Choosing moments to bound the energy of an acyclic C₁₂H₁₄ non-Kekulé diradical in the Hubbard model

The molecule is C₁₂H₁₄, with the SMILES [CH2]C=CC(=CC=C)C([CH2])=CC=C. Its 12 carbons, numbered in that order, have one π orbital each, and the 11 bonds are 1–2–…–7, 8–9, 10–11–12, 4–8 and 8–10. The Hamiltonian is H = −t Σ hᵢⱼ + U Σ nᵢ↑nᵢ↓, where hᵢⱼ = Σσ (c†ᵢσ cⱼσ + h.c.) hops along a bond. Here t = 1 and U = 1, so energies are in units of t.

E₀ is the lowest energy of this finite lattice model with 12 π electrons. Which of 10 families of constraints raise a lower bound on it most cheaply?

Bounds are rounded outwards (lower ones down, upper ones up). Unless stated otherwise, gaps and percentages come from the printed numbers.

The Hückel levels are ±2.175, ±1.618, ±1.414, ±1.126, ±0.618 and 0 (twice), so 12 free electrons leave an open shell, with two in the two orbitals at 0, at a total of −13.90. With the interaction, the best determinant found, which breaks spin symmetry with |n↑ − n↓| up to 0.45, gives E₀ ≤ −11.0896, and a Lanczos vector of spin 0 over 853,776 determinants gives E₀ ≤ −11.3022. Their difference, 0.2126, serves as the correlation energy.

A ground state makes the matrix ⟨A†B⟩ positive semidefinite for A, B in any list of operators, and has ⟨A†(Σnᵢ − 12)⟩ = 0, so the least ⟨H⟩ under these conditions is a lower bound. The first list has 1, cᵢσ, nᵢ, nᵢ↑nᵢ↓, cᵢ↑cᵢ↓, the spins Sᵢ and their adjoints. Averaging over spin rotations, particle–hole conjugation and the symmetry (1↔7, 2↔6, 3↔5) leaves 199 unknown moments, and the bound is −13.9033, which up to rounding is no better than dropping the interaction. No state has the optimal moments found. They make atom 2 empty, single and double with probabilities p₀ = 0.000, p₁ = 1.000 and p₂ = 0.000, for which Cauchy–Schwarz limits √(⟨h₁₂⟩² + ⟨h₂₃⟩²) to √(8p₁)(√p₀ + √p₂) = 0.00, yet they have √(1.616² + 1.116²) = 1.96.

At atom 4 the equations of motion are
  [c₄↑, H] = −c₃↑ − c₅↑ − c₈↑ + n₄↓c₄↑,
  [n₄↓c₄↑, H] = n₄↓c₄↑ − (n₄↓c₃↑ − S⁻₄c₃↓ + c†₃↓c₄↑c₄↓) − (n₄↓c₅↑ − S⁻₄c₅↓ + c†₅↓c₄↑c₄↓) − (n₄↓c₈↑ − S⁻₄c₈↓ + c†₈↓c₄↑c₄↓).
They suggest some of these 10 candidates, each taken together with adjoints, spin-rotated images and i ↔ j:
- Hubbard operators: nᵢ↓cᵢ↑ on the 12 atoms
- hops: Σσ c†ᵢσ cⱼσ on the 11 bonds
- singlet pairs: cᵢ↑cⱼ↓ − cᵢ↓cⱼ↑ on the 11 bonds
- spin-dressed electrons: Sᶻᵢcⱼ↑ + S⁻ᵢcⱼ↓ on the 11 bonds
- charge-dressed electrons: nᵢcⱼ↑ on the 11 bonds
- electron triples: cᵢ↑cᵢ↓cⱼ↑ on the 11 bonds
- distant spin dressings: Sᶻᵢcₖ↑ + S⁻ᵢcₖ↓ on the 12 pairs i, k two bonds apart
- distant hops: c†ᵢσ cₖσ′ on the 12 pairs i, k two bonds apart
- three-site density matrices: ρ ⪰ 0 on the 12 connected triples
- stationarity conditions: ⟨[H, A†B]⟩ = 0, true of any eigenstate, for A and B of the form cᵢ↑ or nᵢ↓cᵢ↑

Each round tries every candidate left. The table gives the share of the remaining gap that it closes, and in brackets the moments that it adds. Of those that close at least 2% and a third of the round's largest share, the best per added moment is kept. A row ends when its family is kept. We stop after six rounds. Figures for sets whose bounds aren't printed use unrounded values.

candidate | round 1 | round 2 | round 3 | round 4 | round 5 | round 6
Hubbard operators | 86% (59)
hops | 42% (133) | 0% (133) | 0% (133) | 0% (116) | 13% (98) | 5% (98)
singlet pairs | 42% (34) | 0% (34) | 0% (34) | 0% (34) | 14% (25)
spin-dressed electrons | 0% (130) | 60% (187)
charge-dressed electrons | 58% (130) | 14% (187) | 17% (283) | 10% (374) | 17% (331) | 12% (331)
electron triples | 0% (82) | 0% (74) | 0% (74) | 0% (74) | 1% (48) | 0.2% (48)
distant spin dressings | 0% (142) | 46% (209) | 39% (332)
distant hops | 0% (298) | 0% (281) | 2% (256) | 0% (228) | 0% (219) | 0% (211)
three-site density matrices | 72% (319) | 29% (294) | 25% (251) | 14% (234)
stationarity conditions | 0% (78) | 0% (54) | 2% (54) | 1% (54) | 5% (45) | 6% (45)

round | added | moments | largest block | seconds for the kept set | E₀ ≥ | gap/correlation energy
1 | Hubbard operators | 258 | 18 | 0.09 | −11.6664 | 171%
2 | spin-dressed electrons | 445 | 34 | 0.1 | −11.4493 | 69%
3 | distant spin dressings | 777 | 51 | 0.5 | −11.3923 | 42%
4 | three-site density matrices | 1011 | 51 | 1.5 | −11.3799 | 37%
5 | singlet pairs | 1036 | 51 | 1.5 | −11.3692 | 32%
6 | stationarity conditions | 1081 | 51 | 1.7 | −11.3650 | 30%

The spin-dressed electrons work together with the Hubbard operators: they raise the bound by under 0.001 in round 1, but by 0.2171 in round 2. Once the Hubbard operators are in, the gain from three-site density matrices falls from 1.884 to 0.104. Leaving one family out of the final set multiplies its gap by 1.46 (Hubbard operators), 2.1 (spin-dressed electrons), 1.22 (distant spin dressings), 1.42 (three-site density matrices), 1.18 (singlet pairs) and 1.07 (stationarity conditions).

Here are some uncertified moments of the optima found, beside the symmetry-averaged trial state's. Spin correlations are left out where the energy needn't fix them yet.

moment | round 1 | round 2 | round 6 | trial state
⟨n₁↑n₁↓⟩ | 0.139 | 0.163 | 0.174 | 0.179
⟨n₂↑n₂↓⟩ | 0.201 | 0.206 | 0.210 | 0.212
⟨n₃↑n₃↓⟩ | 0.153 | 0.179 | 0.185 | 0.196
⟨n₄↑n₄↓⟩ | 0.199 | 0.211 | 0.217 | 0.221
⟨n₈↑n₈↓⟩ | 0.206 | 0.214 | 0.215 | 0.219
⟨h₁₂⟩ | 1.569 | 1.562 | 1.585 | 1.581
⟨h₂₃⟩ | 1.115 | 1.115 | 1.092 | 1.098
⟨h₃₄⟩ | 1.179 | 1.183 | 1.194 | 1.189
⟨h₄₈⟩ | 0.758 | 0.783 | 0.744 | 0.752
⟨h₈₉⟩ | 1.416 | 1.394 | 1.409 | 1.414
⟨S₁·S₂⟩ | – | −0.313 | −0.315 | −0.310
⟨S₂·S₃⟩ | – | −0.169 | −0.150 | −0.147
⟨S₃·S₄⟩ | – | −0.181 | −0.179 | −0.172
⟨S₄·S₈⟩ | – | −0.078 | −0.063 | −0.064

The mean occupations per one-electron orbital, each rounded on its own, are:

level | round 1 | round 2 | round 6 | trial state
−2.175 | 1.994 | 1.990 | 1.989 | 1.990
−1.618 | 1.988 | 1.984 | 1.984 | 1.984
−1.414 | 1.985 | 1.982 | 1.981 | 1.982
−1.126 | 1.976 | 1.976 | 1.976 | 1.977
−0.618 | 1.927 | 1.956 | 1.961 | 1.952
0.000 | 1.000 | 1.000 | 1.000 | 1.000
0.618 | 0.073 | 0.044 | 0.039 | 0.048
1.126 | 0.024 | 0.024 | 0.024 | 0.023
1.414 | 0.015 | 0.018 | 0.019 | 0.018
1.618 | 0.012 | 0.016 | 0.016 | 0.016
2.175 | 0.007 | 0.010 | 0.011 | 0.010

With the multipliers checked in interval arithmetic, the families kept give −11.3650 ≤ E₀ ≤ −11.3022. For other values of U, here is the bracket with the first list and Hubbard operators, and the share of it that one more family closes.

U | 2 | 4 | 8 | 16
E₀ ≤ | −9.201 | −6.316 | −3.623 | −1.889
E₀ ≥ | −9.906 | −7.420 | −4.732 | −2.628
hops | 0% | 0% | 0% | 0%
singlet pairs | 0% | 0% | 0% | 0%
spin-dressed electrons | 58% | 57% | 58% | 60%
charge-dressed electrons | 17% | 19% | 19% | 16%
electron triples | 0% | 0% | 0% | 0%
distant spin dressings | 39% | 31% | 21% | 10%
distant hops | 0% | 0% | 0% | 0%
three-site density matrices | 35% | 43% | 53% | 59%
stationarity conditions | 0% | 0% | 0% | 0%